Casimir bounds for a Heisenberg magnet on a graph of six sites and eight bonds

Site i has spin sᵢ and spin vector Sᵢ (ħ = 1). Enclose the lowest eigenvalue E₀ of
  (a) H = S₁·S₂ + S₁·S₃ + S₁·S₄ + S₂·S₃ + S₂·S₄ + S₃·S₄ + S₄·S₅ + S₅·S₆, with all spins 1/2
  (b) H = S₁·S₂ + S₁·S₃ + 2S₁·S₄ + S₂·S₃ + 2S₂·S₄ + 2S₃·S₄ + S₄·S₅ + 2S₅·S₆, with all spins 1
  (c) H = S₁·S₂ + S₁·S₃ + 3S₁·S₄ + S₂·S₃ + 3S₂·S₄ + 3S₃·S₄ + S₄·S₅ + S₅·S₆, with all spins 1/2

Bounds are rounded outwards (lower ones down, upper ones up). Percentages come from the rounded numbers as printed.

(a) Giving each term its own lowest eigenvalue, E₀ ≥ −6. Larger blocks can do better, and the addition of angular momenta solves some of them.

If the spins of two groups of sites add up to p ≥ q, the scalar product of their spin vectors is at least −q(p + 1). Allowing stars (a site with some of its neighbours), write H as the sum of the left sides in
  (1/2)S₅·S₆ ≥ −(1/2)·(1/2)·(3/2) = −3/8
  (1/2)S₁·(S₂ + S₃ + S₄) ≥ −(1/2)·(1/2)·(5/2) = −5/8
  (1/2)S₂·(S₁ + S₃ + S₄) ≥ −5/8
  (1/2)S₃·(S₁ + S₂ + S₄) ≥ −5/8
  (1/2)S₄·(S₁ + S₂ + S₃ + S₅) ≥ −(1/2)·(1/2)·3 = −3/4
  (1/2)S₅·(S₄ + S₆) ≥ −(1/2)·(1/2)·2 = −1/2
The shared terms add up: 1/2 + 1/2 = 1 for S₅·S₆, S₁·S₂, S₁·S₃, S₁·S₄, S₂·S₃, S₂·S₄, S₃·S₄, S₄·S₅. So E₀ ≥ −7/2 = −3.5.

Over all pairs of a group with total spin S, Σ Sᵢ·Sⱼ = [S(S+1) − Σ sᵢ(sᵢ+1)]/2. Allowing fully connected groups, write H as the sum of the left sides in
  S₅·(S₄ + S₆) ≥ −(1/2)·2 = −1
  S₁·S₂ + S₁·S₃ + S₁·S₄ + S₂·S₃ + S₂·S₄ + S₃·S₄ ≥ (0 − 4·(3/4))/2 = −3/2
So E₀ ≥ −5/2 = −2.5. Allowing bipartite blocks (two groups with every bond between them) gains nothing.

For an upper bound, take 3a − b, where a = (1,2)(3,4)(5,6), b = (1,2)(3,6)(4,5) are products of singlets (↑↓ − ↓↑)/√2. Between two of them, Sᵢ·Sⱼ is −3/4 or 3/4 times the overlap if their bonds link i to j in an odd or even number of steps, and otherwise 0. So
  ⟨a|H|a⟩ = (3/4)(−1 − 1 − 1) = −9/4
  ⟨a|b⟩ = −1/2, ⟨a|H|b⟩ = (−3/8)(−1 − 1 − 1 − 1) = 3/2
  ⟨b|H|b⟩ = (3/4)(−1 − 1) = −3/2
and ⟨H⟩ = [9·(−9/4) − 6·(3/2) − 3/2]/[9 − 6·(−1/2) + 1] = −123/52 ≤ −2.3653.

Hence −2.5 ≤ E₀ ≤ −2.3653, a gap of 5.7% of the trial energy's depth below the spectrum's mean (at 0). Numerically (uncertified) E₀ ≈ −2.3660, so the lower bound has over 99% of the slack.

(b) Term by term, E₀ ≥ −24.

Allowing stars, write H as the sum of the left sides in
  2S₅·S₆ ≥ −2·1·2 = −4
  (1/2)S₁·(S₂ + S₃ + S₄) ≥ −(1/2)·1·4 = −2
  (1/2)S₂·(S₁ + S₃ + S₄) ≥ −2
  (1/2)S₃·(S₁ + S₂ + S₄) ≥ −2
  (1/2)S₄·(S₁ + S₂ + S₃) ≥ −2
  S₄·(S₁ + S₂ + S₃ + S₅) ≥ −1·5 = −5
Here 1/2 + 1/2 = 1 for S₁·S₂, S₁·S₃, S₂·S₃; 1/2 + 1/2 + 1 = 2 for S₁·S₄, S₂·S₄, S₃·S₄. So E₀ ≥ −17.

Allowing fully connected groups, write H as the sum of the left sides in
  2S₅·S₆ ≥ −4
  S₄·(S₁ + S₂ + S₃ + S₅) ≥ −5
  S₁·S₂ + S₁·S₃ + S₁·S₄ + S₂·S₃ + S₂·S₄ + S₃·S₄ ≥ (0 − 4·2)/2 = −4
Here 1 + 1 = 2 for S₁·S₄, S₂·S₄, S₃·S₄. So E₀ ≥ −13. Allowing bipartite blocks gains nothing.

For an upper bound, take the state with
  the singlets S₁·S₄ = S₂·S₃ = S₅·S₆ = −2
A bond between separate factors of the state gives ⟨Sᵢᶻ⟩⟨Sⱼᶻ⟩. This gives ⟨H⟩ = 2·(−2) − 2 + 2·(−2) = −10.

Hence −13 ≤ E₀ ≤ −10, a gap of 30% of the trial energy's depth below the spectrum's mean (at 0). Numerically E₀ ≈ −10.3498, so the lower bound has 88% of the slack.

(c) Term by term, E₀ ≥ −21/2.

Allowing stars, write H as the sum of the left sides in
  S₅·S₆ ≥ −(1/2)·(3/2) = −3/4
  (1/2)S₁·(S₂ + S₃ + S₄) ≥ −(1/2)·(1/2)·(5/2) = −5/8
  (1/2)S₂·(S₁ + S₃ + S₄) ≥ −5/8
  (1/2)S₃·(S₁ + S₂ + S₄) ≥ −5/8
  (3/2)S₄·(S₁ + S₂ + S₃) ≥ −(3/2)·(1/2)·(5/2) = −15/8
  S₄·(S₁ + S₂ + S₃ + S₅) ≥ −(1/2)·3 = −3/2
Here 1/2 + 1/2 = 1 for S₁·S₂, S₁·S₃, S₂·S₃; 1/2 + 3/2 + 1 = 3 for S₁·S₄, S₂·S₄, S₃·S₄. So E₀ ≥ −6.

Allowing fully connected groups, write H as the sum of the left sides in
  S₅·S₆ ≥ −3/4
  S₄·(S₁ + S₂ + S₃ + S₅) ≥ −3/2
  S₁·S₂ + S₁·S₄ + S₂·S₄ ≥ (3/4 − 3·(3/4))/2 = −3/4
  S₁·S₃ + S₁·S₄ + S₃·S₄ ≥ −3/4
  S₂·S₃ + S₂·S₄ + S₃·S₄ ≥ −3/4
Here 1 + 1 + 1 = 3 for S₁·S₄, S₂·S₄, S₃·S₄. So E₀ ≥ −9/2 = −4.5. Allowing bipartite blocks gains nothing.

For an upper bound, take 5a − b, where a = (1,2)(3,4)(5,6), b = (1,2)(3,6)(4,5). Between two of them, Sᵢ·Sⱼ is −3/4 or 3/4 times the overlap if their bonds link i to j in an odd or even number of steps, and otherwise 0. So
  ⟨a|H|a⟩ = (3/4)(−1 − 3 − 1) = −15/4
  ⟨a|b⟩ = −1/2, ⟨a|H|b⟩ = (−3/8)(−1 − 3 − 1 − 1) = 9/4
  ⟨b|H|b⟩ = (3/4)(−1 − 1) = −3/2
and ⟨H⟩ = [25·(−15/4) − 10·(9/4) − 3/2]/[25 − 10·(−1/2) + 1] = −471/124 ≤ −3.7983.

Hence −4.5 ≤ E₀ ≤ −3.7983, a gap of 18% of the trial energy's depth below the spectrum's mean (at 0). Numerically E₀ ≈ −3.8054, so the lower bound has 99% of the slack.